Gap at charge neutrality of a Dirac cone in a centred rectangular superlattice with plane group cm

In the infinite plane, H = σ·p + U + mσz with p = −i∇ and

U = −0.8 C₁ − C₂ − 0.4 C₃
m = 0.1
C₁ = cos x cos y
C₂ = cos x sin y
C₃ = cos 2y

The coordinates are the phases of the reciprocal basis vectors b₁ and b₂, the second anticlockwise of the first, and energies are in units of ħ|b₁| times the cone's velocity. Reciprocal vectors G = (h, j) have integer entries with h + j even, and |G|² = h² + 1.5j². Number the bands in order as …, −1, 1, …, continuing from the bare cones. Bound Δ = min E₁(k) − max E₋₁(k).

Bounds, including those on ‖W‖ and |k| below, are rounded outwards (lower ones down, upper ones up). Percentages and bounds on Δ come from the printed numbers.

Subdivision bounds the two entries of W = U + mσz: −1.31 ≤ 0.1 − 0.8 C₁ − C₂ − 0.4 C₃ ≤ 1.63 and −1.51 ≤ −0.1 − 0.8 C₁ − C₂ − 0.4 C₃ ≤ 1.43. So ‖W‖ ≤ 1.63.

H has no lowest level, so a truncated matrix A gives no bound by itself. In the window |E| < 0.76, and for |k| ≤ 1.021, an omitted wave keeps a margin d = |G| − 1.021 − 1.63 − 0.76. If every d is positive, the omitted block of H − E has an inverse between ±1/d, even while W is being switched on. So by the Schur complement, with N states kept, bands −1 and 1 lie between levels N/2 and N/2 + 1 of A − R and the same levels of A + R, where R = Σ W|p⟩⟨p|W/d over the omitted states. A bound counts only if it falls inside the window. Where a coarse search puts the edges:

states | least d | E₋₁ at (0, 0), in A | certified | E₁ at (0, 0), in A | certified
18 | (√10 − 1.021) − 2.39 ≈ −0.25 | −0.0605 | no bound | 0.0708 | no bound
46 | (√22 − 1.021) − 2.39 ≈ 1.28 | −0.0571 | [−0.0584, −0.0558] | 0.0694 | [0.0682, 0.0706]
82 | (√36 − 1.021) − 2.39 ≈ 2.59 | −0.05694 | [−0.05699, −0.05689] | 0.06941 | [0.06937, 0.06945]

In A, E₋₁ is too low with 18 or 46 states, and E₁ is too high with 18 states. The lattice's symmetries, with the spin turned to match and time reversed for each reflection, leave 1/2 of the zone, a polygon with corners (1, 0), (−1, 0), (1, 1/6), (0, 5/6) and (−1, 1/6).

k | bare cones | E₋₁ | E₁
(0, 0) | 0, 0 | [−0.057, −0.056] | [0.069, 0.070]
(1/2, 1/2) | −0.79, 0.79 | [−0.610, −0.608] | [0.626, 0.628]
(1, 0) | −1.00, 1.00 | [−0.642, −0.640] | [0.659, 0.660]
(1, 1/6) | −1.02, 1.02 | [−0.624, −0.622] | [0.642, 0.644]

A is affine in k. On a triangle, the top Ritz value of A + R in the centre's states up to band −1 is convex, and so greatest at a corner. Six triangles give E₋₁ ≤ 0.024:

corners | top Ritz value there
(0, 0), (−1, 0), (0, 1/12) | 0.005, −0.526, −0.005
(0, 1/12), (−1, 0), (−1, 1/6) | 0.024, −0.603, −0.585
(0, 1/12), (0, 5/6), (−1, 1/6) | −0.053, −0.427, −0.368
(1, 0), (0, 0), (0, 1/12) | −0.554, 0.000, −0.010
(1, 0), (0, 5/6), (0, 1/12) | −0.326, −0.388, −0.055
(1, 0), (1, 1/6), (0, 5/6) | −0.502, −0.546, −0.247

For E₁, add to A − R a large multiple of the projector on the centre's states up to band −1. By its rank, the least eigenvalue is still at most the level that bounds E₁. That is concave, and so least at a corner. Six triangles give E₁ ≥ −0.013:

corners | least eigenvalue there
(0, 0), (−1, 0), (0, 1/12) | 0.007, 0.537, 0.017
(0, 1/12), (−1, 0), (−1, 1/6) | −0.013, 0.620, 0.604
(0, 1/12), (0, 5/6), (−1, 1/6) | 0.066, 0.443, 0.382
(1, 0), (0, 0), (0, 1/12) | 0.563, 0.012, 0.022
(1, 0), (0, 5/6), (0, 1/12) | 0.336, 0.402, 0.068
(1, 0), (1, 1/6), (0, 5/6) | 0.516, 0.564, 0.259

Conversely, E₋₁ ≥ −0.05691 at about (−0.004, 0), found by the bisection below, and E₁ ≤ 0.06937 there too, so Δ ≤ 0.12628. The slack is the distance to that, as a share of its size. Now bisect the worst cell repeatedly, each half keeping its parent's bound if that is better.

triangles | max E₋₁ ≤ | min E₁ ≥ | Δ ≥ | slack | time
6 + 6 | 0.024 | −0.013 | −0.037 | 129% | 0.1 s
24 + 24 | −0.030 | 0.042 | 0.072 | 43% | 0.7 s
100 + 100 | −0.05680 | 0.06928 | 0.12608 | 0.16% | 2.8 s

So 0.12608 ≤ Δ ≤ 0.12628. Discarding the cells whose bounds rule them out puts the maximum within 0.016 of (−0.004, 0) and the minimum within 0.016 of (−0.004, 0), up to symmetry.